The ground-state spin of Mn₁₂ as a square cupola

Sites 1…8 are Mn²⁺ (s = 5/2); sites 9, 10, 11, 12 are Mn³⁺ (s = 2). H = Σ J Sᵢ·Sⱼ over 20 bonds (model values, cm⁻¹):
J = 20 on 9–10, 9–12, 10–11, 11–12
J = 6 on 1–2, 1–8, 2–3, 3–4, 4–5, 5–6, 6–7, 7–8
J = −4 on 1–9, 2–9, 3–10, 4–10, 5–11, 6–11, 7–12, 8–12
Without diagonalizing, which total spin from 0 to 28 has the least energy E(S)? M is the total Sᶻ.

Bounds are rounded outwards (lower ones down, upper ones up). Differences and the percentage come from the printed bounds.

Lieb–Mattis fails on the loop 1–2–9–1, with its 1 antiferromagnetic bond. A best collinear state turns 2, 4, 6, 8, 9, 11 down and frustrates 1–9, 4–10, 5–11, 8–12, for an energy −780 + 2×80 = −620 and |M| = 0.

S(A) sums the spins on the sites A, and a ⊗ b → c gives the sizes of two spins and of their sum. In a coupled state Sᵢ acts as gᵢS(A) (projection theorem), with g = 1 at first. Joining A to B adds the energy K times the product S(A)·S(B), where K = Σ J gᵢgⱼ over the bonds between them:
  Align S(2,8) to 5: g = 1/2.
  Align S(5,7) to 5: g = 1/2.
  Align S(9,11) to 4: g = 1/2.
  Align S(10,12) to 4: g = 1/2.
  S₁ with S(2,8), 5/2 ⊗ 5 → 5/2: product (8.75 − 8.75 − 30)/2 = −15, K = 2×6×(1/2) = 6, energy −90; g scales by (8.75 − 15)/8.75 = −5/7 and 12/7.
  S(9,11) with S(10,12), 4 ⊗ 4 → 0: product (0 − 20 − 20)/2 = −20, K = 4×20×(1/2)×(1/2) = 20, energy −400.
  S(1,2,8) with S₄, 5/2 ⊗ 5/2 → 5: product (30 − 8.75 − 8.75)/2 = 6.25, K = 0, energy 0; g scales by 1/2 and 1/2.
  S(5,7) with S₆, 5 ⊗ 5/2 → 5/2: product (8.75 − 30 − 8.75)/2 = −15, K = 2×6×(1/2) = 6, energy −90; g scales by (30 − 15)/8.75 = 12/7 and −5/7.
  S(1,2,4,8) with S₃, 5 ⊗ 5/2 → 5/2: product (8.75 − 30 − 8.75)/2 = −15, K = 6×(3/7) + 6×(1/2) = 39/7, energy −585/7; g scales by (30 − 15)/8.75 = 12/7 and −5/7.
  S(1,2,3,4,8) with S(5,6,7), 5/2 ⊗ 5/2 → 0: product (0 − 8.75 − 8.75)/2 = −8.75, K = 6×(6/7)×(6/7) + 6×(36/49)×(6/7) = 2808/343, energy −3510/49.
So min E ≤ −2×90 − 400 − 585/7 − 3510/49 = −36025/49, with S = 0. A matrix-product state certifies E(0) ≤ −759.45. Any sector with a lower bound above that is out.

Split H − 36M into solvable pieces, whose minima add up to a lower bound. M′ is a piece's own M:
  6 S₁·S₂ − 18M′ is least at 5/2 ⊗ 5/2 → 2: 6×(−5.75) − 18×2 = −70.5; likewise S₃·S₄, S₅·S₆ and S₇·S₈
  6 S₁·S₈ − 18M′ is least at 5/2 ⊗ 5/2 → 2: 6×(−5.75) − 18×2 = −70.5; likewise S₂·S₃, S₄·S₅ and S₆·S₇
  −4 S₁·S₉ is least at 5/2 ⊗ 2 → 9/2: 4×(−5) = −20; likewise S₂·S₉, S₃·S₁₀, S₄·S₁₀, S₅·S₁₁, S₆·S₁₁, S₇·S₁₂ and S₈·S₁₂
  20 S(9,11)·S(10,12) − 36M′ is least at 4 ⊗ 4 → 1: 20×(−19) − 36×1 = −416
The pieces' fields total 2×18 = 36 on 1…8; 36 on 9, 10, 11, 12. The sum is −4×70.5 − 4×70.5 − 8×20 − 416 = −1140, so at M = S, E(S) ≥ −1140 + 36S. That reaches −759.45 at S ≈ 10.57, and excludes S ≥ 11.

A moment bound minimizes ⟨H⟩ requiring only ⟨O†O⟩ ≥ 0 for spin polynomials O of a given degree (at degree 3, scalars and vectors on connected sites), and that S² acts as S(S+1) in the moments used. Optimality adds two facts about a sector's lowest state: ⟨[H, Sᵢ·Sⱼ×Sₖ]⟩ = 0, and ⟨[O, [H, O]]⟩ ≥ 0 for O = Σ c Sᵢ·Sⱼ. Certified bounds on E(S) (costs are for S = 0), with a dash where one wasn't run:
S | multiplets | degree 1 (12 moments, <0.1 s) ≥ | degree 2 (321, 0.3 s) ≥ | + optimality (321, 0.6 s) ≥ | + degree 3 (1626, 5 s) ≥ | trial ≤
0 | 1,106,320 | −932.01 | −764.86 | −764.02 | −760.46 | −759.45
1 | 3,223,826 | −929.63 | −762.40 | −761.52 | −757.94 | −756.18
2 | 5,068,986 | −924.88 | −757.33 | – | – | –
3 | 6,501,341 | −917.75 | −749.66 | – | – | –
4 | 7,434,211 | −908.24 | −739.37 | – | – | –
5 | 7,842,306 | −896.36 | −726.49 | – | – | –
6 | 7,759,194 | −882.10 | −711.01 | – | – | –
7 | 7,265,956 | −865.46 | −692.93 | – | – | –
8 | 6,473,996 | −846.45 | −672.25 | – | – | –
9 | 5,505,786 | −825.06 | −649.01 | – | – | –
10 | 4,477,186 | −801.29 | −623.20 | – | – | –
The spins not listed are already excluded.

Degree 1 removes none; degree 2 removes S = 2 to 10; optimality removes none; degree 3 removes S = 1. E(0) is enclosed to 1.01 cm⁻¹ (0.13% of 759.45). So the ground state has S = 0, as the collinear state suggests. The lowest level of another spin lies between −757.94 + 759.45 = 1.51 and −756.18 + 760.46 = 4.28 cm⁻¹ higher.

Uncertified, symmetrized ⟨Sᵢ·Sⱼ⟩ at S = 0 in the last relaxation (trial state in brackets), for one bond of each symmetry class: −6.76 (−6.80) on 1–2, −7.40 (−7.38) on 1–8, 0.80 (0.73) on 1–9, −4.94 (−4.95) on 9–10.